Electrons at fillings 1/6, 1/3 and 3/7 of graphene's N = 1 Landau level, between two metal gates

Spin-polarized electrons on the infinite plane are confined to graphene's N = 1 Landau level, with ν particles per flux quantum. Lengths are in magnetic lengths ℓ, and energies in e²/ℓ. Metal planes lie at distance 1 on both sides. The pair potential is v(r) = Σⱼ (−1)ʲ/√(r² + 4j²), summed over all integers j, with transform v̂(k) = 2π tanh(k)/k. The level's form factor is F = 1 − (1/4)x, with x = k². We bound ε, the least interaction energy per particle less the uniform mean field, in this projected model.

Bounds are rounded outwards: lower ones and their terms down, and upper ones (the trial states' energies) up. Gaps and percentages come from the printed numbers.

The guiding centres Rⱼ have a structure factor s = ⟨|Σⱼ exp(ik·Rⱼ)|²⟩/N ≥ 0, averaged over angles and without the mean density's peak. Write x = k² and [f] = ∫s f exp(−x/2) dx. A particle has on average aₘ = 2ν − 2(−1)ᵐ + [Lₘ] ≥ 0 partners of relative angular momentum m, with Laguerre's Lₘ(x). The statistics make aₘ = 0 for even m. With U = (1 − (1/4)x)² v̂/(4π), ε = ε₀ + [U]/2, where ε₀ = −½∫U exp(−x/2) dx = −0.190443, rounded down. Since s ≥ 0, any W ≤ U has [W] ≤ [U]. A certificate is a W whose moment the constraints bound from below. Interval arithmetic proves each inequality for all x > 0.

Those are the pair constraints. For three-fermion operators O, ⟨O†O + OO†⟩ ≥ 0 gives matrix conditions on the same unknowns. T2 is for a pair with odd m and a hole with angular momentum j about it, up to some m + j. Its diagonal is aₘ/4 + [ψ] ≥ 1, where ψ = 2(i!/(i + l)!) xˡ Lᵢ⁽ˡ⁾(x)² exp(−x/2), i = min(m, j) and l = |m − j|. T1 is for three particles, up to some total angular momentum, and starts with 3a₁ + a₃ ≥ 16 − 16/(3ν).

ν = 1/6. Use T2 for m = 3 and j = 5, with ψ = (1/10)x²(10 − 10x + (5/2)x² − (1/6)x³)² exp(−x/2).
W = 0.2365L₀ + 0.1097L₁ + 0.0475L₂ + 0.009175L₃ + 0.0031ψ = 0.402875 − 0.232225x + 0.075025x²/2 − 0.009175x³/6 + 0.0031ψ ≤ U

x | 0.5 | 1 | 1.6 | 4 | 7.3 | 10 | 14.1
U | 0.3296 | 0.2142 | 0.1213 | 0 | 0.1248 | 0.3545 | 0.8480
W | 0.2978 | 0.2077 | 0.1211 | −0.0234 | 0.1243 | 0.3120 | 0.8470

So [W] = 0.33335 − 0.80575ν + 0.1097a₁ + 0.0084a₃ + 0.0031(a₃/4 + [ψ] − 1), and ε ≥ −0.190443 + 0.099529 = −0.090914.

ν = 1/3. Use T2 for m = 1 and j = 2, with ψ = x(2 − x)² exp(−x/2). The optimum with pair constraints alone violates it, with a₁/4 + [ψ] = 0.851.
W = 0.2044L₀ + 0.0912875L₁ + 0.03406L₂ + 0.0031L₃ + 0.01267ψ = 0.3328475 − 0.1687075x + 0.04336x²/2 − 0.0031x³/6 + 0.01267ψ ≤ U

x | 0.5 | 1 | 2.3 | 4 | 5.4 | 7 | 12.1
U | 0.3296 | 0.2142 | 0.0541 | 0 | 0.0259 | 0.1052 | 0.5883
W | 0.2649 | 0.1930 | 0.0541 | −0.0007 | 0.0258 | 0.1040 | 0.5872

So [W] = 0.300815 − 0.665695ν + 0.08812a₁ + 0.0031a₃ + 0.01267(a₁/4 + [ψ] − 1), and ε ≥ −0.19045 + 0.03945 = −0.15100.

ν = 3/7.
W = 0.2032L₀ + 0.0871L₁ + 0.0392L₂ + 0.0075L₃ = 0.337 − 0.188x + 0.0617x²/2 − 0.0075x³/6 ≤ U

x | 0.5 | 1 | 2 | 2.9 | 4 | 6.4 | 10 | 15
U | 0.3296 | 0.2142 | 0.0785 | 0.0208 | 0 | 0.0703 | 0.3545 | 0.9755
W | 0.2506 | 0.1786 | 0.0744 | 0.0208 | −0.0014 | 0.0697 | 0.2920 | 0.2395

So [W] ≥ 0.03340 + 0.0646a₁ + 0.0075(3a₁ + a₃ − 32/9), and ε ≥ −0.19045 + 0.01670 = −0.17375.

Upper bounds come from Hartree–Fock states. Uniform occupation gives νε₀, and each density wave adds its direct energy less its exchange. Laughlin's 1/p state has aₘ = 0 for m < p, so its energy is at most the largest that the constraints then allow. Three crystals that converged poorly are left out.

State | ν = 1/6 | ν = 1/3 | ν = 3/7
uniform occupation | −0.03174 | −0.0634 | −0.0816
stripes | −0.07105 (period 4.5) | −0.1138 (period 4) | −0.1290 (period 3.9)
triangular Wigner crystal | −0.08115 | −0.1280 | −0.1378
Laughlin fluid | −0.07417 (1/5 with quasiholes) | −0.1284 (1/3) | –
triangular crystal of 2-particle bubbles | – | −0.0928 | −0.1196
domains of Laughlin's 1/3 and 2/3 | – | – | −0.1157

Optimized lower bounds follow, first from the pair constraints up to a given m, and last with one group of them left out.

Constraints | ν = 1/6 | ν = 1/3 | ν = 3/7 | Time
s ≥ 0 alone | −0.19045 | −0.1905 | −0.1905 | –
m ≤ 1 | −0.15113 | −0.1792 | −0.1882 | 0.1 s
m ≤ 3 | −0.09087 | −0.1529 | −0.1798 | 0.2 s
m ≤ 5 | −0.08410 | −0.1529 | −0.1763 | 0.1 s
m ≤ 7 | −0.08293 | −0.1529 | −0.1762 | 0.2 s
m ≤ 11 | −0.08278 | −0.1518 | −0.1755 | 0.3 s
m ≤ 15 | −0.08277 | −0.1513 | −0.1755 | 0.2 s
m ≤ 19 | −0.08275 | −0.1512 | −0.1754 | 0.2 s
pairs and T1 to 15 | −0.08275 | −0.1512 | −0.1723 | 0.3 s
pairs and T2 to 4 | −0.08275 | −0.1499 | −0.1751 | 0.1 s
pairs and T2 to 10 | −0.08273 | −0.1452 | −0.1623 | 0.3 s
pairs and T1 to 15 and T2 to 16 | −0.08269 | −0.1449 | −0.1614 | 1.2 s
m ≤ 19 without the statistics' zeros | −0.08276 | −0.1526 | −0.1782 | –
m ≤ 19 without aₘ ≥ 0 | −0.18321 | −0.1847 | −0.1855 | –

With gaps relative to the best trial state's gain over uniform occupation:
At ν = 1/6, −0.08269 ≤ ε ≤ −0.08115 (3.1%); T1 and T2 close 3.8% of the gap that pairs leave.
At ν = 1/3, −0.1449 ≤ ε ≤ −0.1284 (25%); T1 and T2 close 28% of the gap that pairs leave.
At ν = 3/7, −0.1614 ≤ ε ≤ −0.1378 (42%); T1 and T2 close 37% of the gap that pairs leave.

The first amplitudes at the relaxations' optima are uncertified, and 0 means under 0.0005.

m | 1 | 3 | 5 | 7
pseudopotential Vₘ | 0.127 | 0.0212 | 0.00437 | 0.00121
ν = 1/6: aₘ with pair constraints | 0 | 0 | 0 | 0
with T1 and T2 | 0 | 0 | 0 | 0
in the best trial state | 0.002 | 0.05 | 0.29 | 0.81
ν = 1/3: aₘ with pair constraints | 0 | 0.38 | 4.96 | 0.88
with T1 and T2 | 0 | 1.43 | 2.50 | 1.40
ν = 3/7: aₘ with pair constraints | 0 | 2.89 | 3.65 | 0
with T1 and T2 | 0.24 | 3.04 | 1.85 | 0.88
in the best trial state | 0.74 | 2.22 | 2.07 | 1.27